Weighted Anderson clusters for the spin-1 Heisenberg J₁–J₂ chain with biquadratic exchange

Each site n ∈ ℤ has a spin Sₙ of length 1 (ħ = 1), and

H = Σₙ [Sₙ·Sₙ₊₁ + Sₙ·Sₙ₊₂ + 2 [(Sₙ·Sₙ₊₁)² + (Sₙ·Sₙ₊₂)²]].

Bound the ground-state energy per site, e, by sharing each coupling among its copies in a finite cluster, equally and then optimally.

Gaps come from the printed, rounded bounds.

If the translates of K add up to H, then e is at least K's lowest level. All bounds are verified and rounded outwards. On S₁S₂S₃, equal shares give

K = (1/2) (S₁·S₂ + S₂·S₃) + S₁·S₃ + (S₁·S₂)² + (S₂·S₃)² + 2 (S₁·S₃)².

The sectors of K begin at 2 for total spin 0 (1 multiplet), 4.5 for 1 (3), 3.5 for 2 (2) and 6 for 3 (1). So e ≥ 2.

On S₁…S₄, equal shares give

K = (1/3) (S₁·S₂ + S₂·S₃ + S₃·S₄) + (1/2) (S₁·S₃ + S₂·S₄) + (2/3) [(S₁·S₂)² + (S₂·S₃)² + (S₃·S₄)²] + (S₁·S₃)² + (S₂·S₄)².

The sectors of K begin at 4.295 for total spin 0 (3 multiplets), 2.919 for 1 (6), 3.593 for 2 (6), 13/3 for 3 (3) and 6 for 4 (1). So e ≥ 2.919.

The lowest multiplet has ⟨S₁·S₂⟩ = −0.37, ⟨S₂·S₃⟩ = −0.94 and ⟨S₃·S₄⟩ = −0.37; ⟨(S₁·S₂)²⟩ = 1.09, ⟨(S₂·S₃)²⟩ = 1.01 and ⟨(S₃·S₄)²⟩ = 1.09. To first order, moving part of a positive coupling to a copy with a higher mean raises the level. Optimizing and rounding gives

K = 0.5 S₁·S₂ + 0.5 S₃·S₄ + 0.5 S₁·S₃ + 0.5 S₂·S₄ + 0.9 (S₁·S₂)² + 0.2 (S₂·S₃)² + 0.9 (S₃·S₄)² + (S₁·S₃)² + (S₂·S₄)².

The sectors of K begin at 3.673 for total spin 0, 3.1389 for 1, 3.156 for 2, 4 for 3 and 6 for 4. So e ≥ 3.138. This cluster's 3.144 in the table below uses the shares before rounding.

Matrix-product states of bond dimension χ give e ≤ 3.772 (χ = 2), 3.533 (χ = 4), 3.473 (χ = 8), 3.441 (χ = 16), 3.426 (χ = 32) and 3.422 (χ = 48). For 6 of the 7 clusters tried, picked by their results, the table has the lower bound with equal shares, that level's total spin, and the bound with optimized shares. A gap is the distance to 3.422 as a fraction of that bound's depth below the infinite-temperature energy of 16/3.

cluster | states | equal shares | total spin | gap | optimized | gap | time
S₁S₂S₃ | 27 | 2 | 0 | 74% | 2 | 74% | 0.01 s
S₁…S₄ | 81 | 2.919 | 1 | 26% | 3.144 | 15% | 0.02 s
S₁…S₅ | 243 | 3.119 | 1 | 16% | 3.158 | 14% | 0.1 s
S₁…S₆ | 729 | 2.986 | 0 | 23% | 3.159 | 14% | 2 s
S₁…S₇ | 2187 | 3.171 | 1 | 13% | 3.281 | 7.4% | 6 s
S₁…S₈ | 6561 | 3.227 | 1 | 10% | 3.312 | 5.8% | 12 s

So 3.312 ≤ e ≤ 3.422. The lower bound comes from the row S₁…S₈, whose shares are listed below. On S₁…S₇ optimizing gains 0.110. With the rest kept equal, reweighting Sₙ·Sₙ₊₁ and Sₙ·Sₙ₊₂ alone recovers 82% of the unrounded gain; (Sₙ·Sₙ₊₁)² and (Sₙ·Sₙ₊₂)² alone, 65% (separate gains need not add up).

On S₁…S₈, the rounded shares below, listed from left to right, prove e ≥ 3.312. At the optimum, some state of the lowest level gives all copies of a term one mean. The means are uncertified.

term | copies' means at equal shares | new shares | common mean at the optimum | trial state
Sₙ·Sₙ₊₁ | −0.75, −0.64, −0.29, −0.58, −0.29, −0.64, −0.75 | 0.05, 0.1, 0.24, 0.22, 0.24, 0.1, 0.05 | −0.516 | −0.520
Sₙ·Sₙ₊₂ | −0.70, −0.26, −0.38, −0.38, −0.26, −0.70 | 0.12, 0.16, 0.22, 0.22, 0.16, 0.12 | −0.414 | −0.352
(Sₙ·Sₙ₊₁)² | 1.01, 1.04, 1.13, 1.04, 1.13, 1.04, 1.01 | 0.1, 0.23, 0.45, 0.44, 0.45, 0.23, 0.1 | 1.056 | 1.061
(Sₙ·Sₙ₊₂)² | 1.02, 1.10, 1.07, 1.07, 1.10, 1.02 | 0.25, 0.32, 0.43, 0.43, 0.32, 0.25 | 1.065 | 1.085

Periodic rings have the uncertified energies per site 3.6065 for 8 sites (above [3.312, 3.422]), 3.3153 for 9 (inside) and 3.4593 for 10 (above).

With coupling J on (Sₙ·Sₙ₊₁)² and (Sₙ·Sₙ₊₂)², the cluster S₁…S₄ has these rounded best shares. The upper bounds use χ ≤ 16.

J | equal-share bound | shares of Sₙ·Sₙ₊₁ | Sₙ·Sₙ₊₂ | (Sₙ·Sₙ₊₁)² | (Sₙ·Sₙ₊₂)² | e ≥ | e ≤
0.5 | −0.346 | 0.38, 0.24, 0.38 | 0.5, 0.5 | 0.26, −0.02, 0.26 | 0.25, 0.25 | −0.270 | 0.021
1 | 0.793 | 0.5, 0, 0.5 | 0.5, 0.5 | 0.5, 0, 0.5 | 0.5, 0.5 | 1 | 1.221
3 | 4.975 | 0.5, 0, 0.5 | 0.5, 0.5 | 1.25, 0.5, 1.25 | 1.5, 1.5 | 5.195 | 5.548
4 | 7.007 | 0.5, 0, 0.5 | 0.5, 0.5 | 1.6, 0.8, 1.6 | 2, 2 | 7.227 | 7.610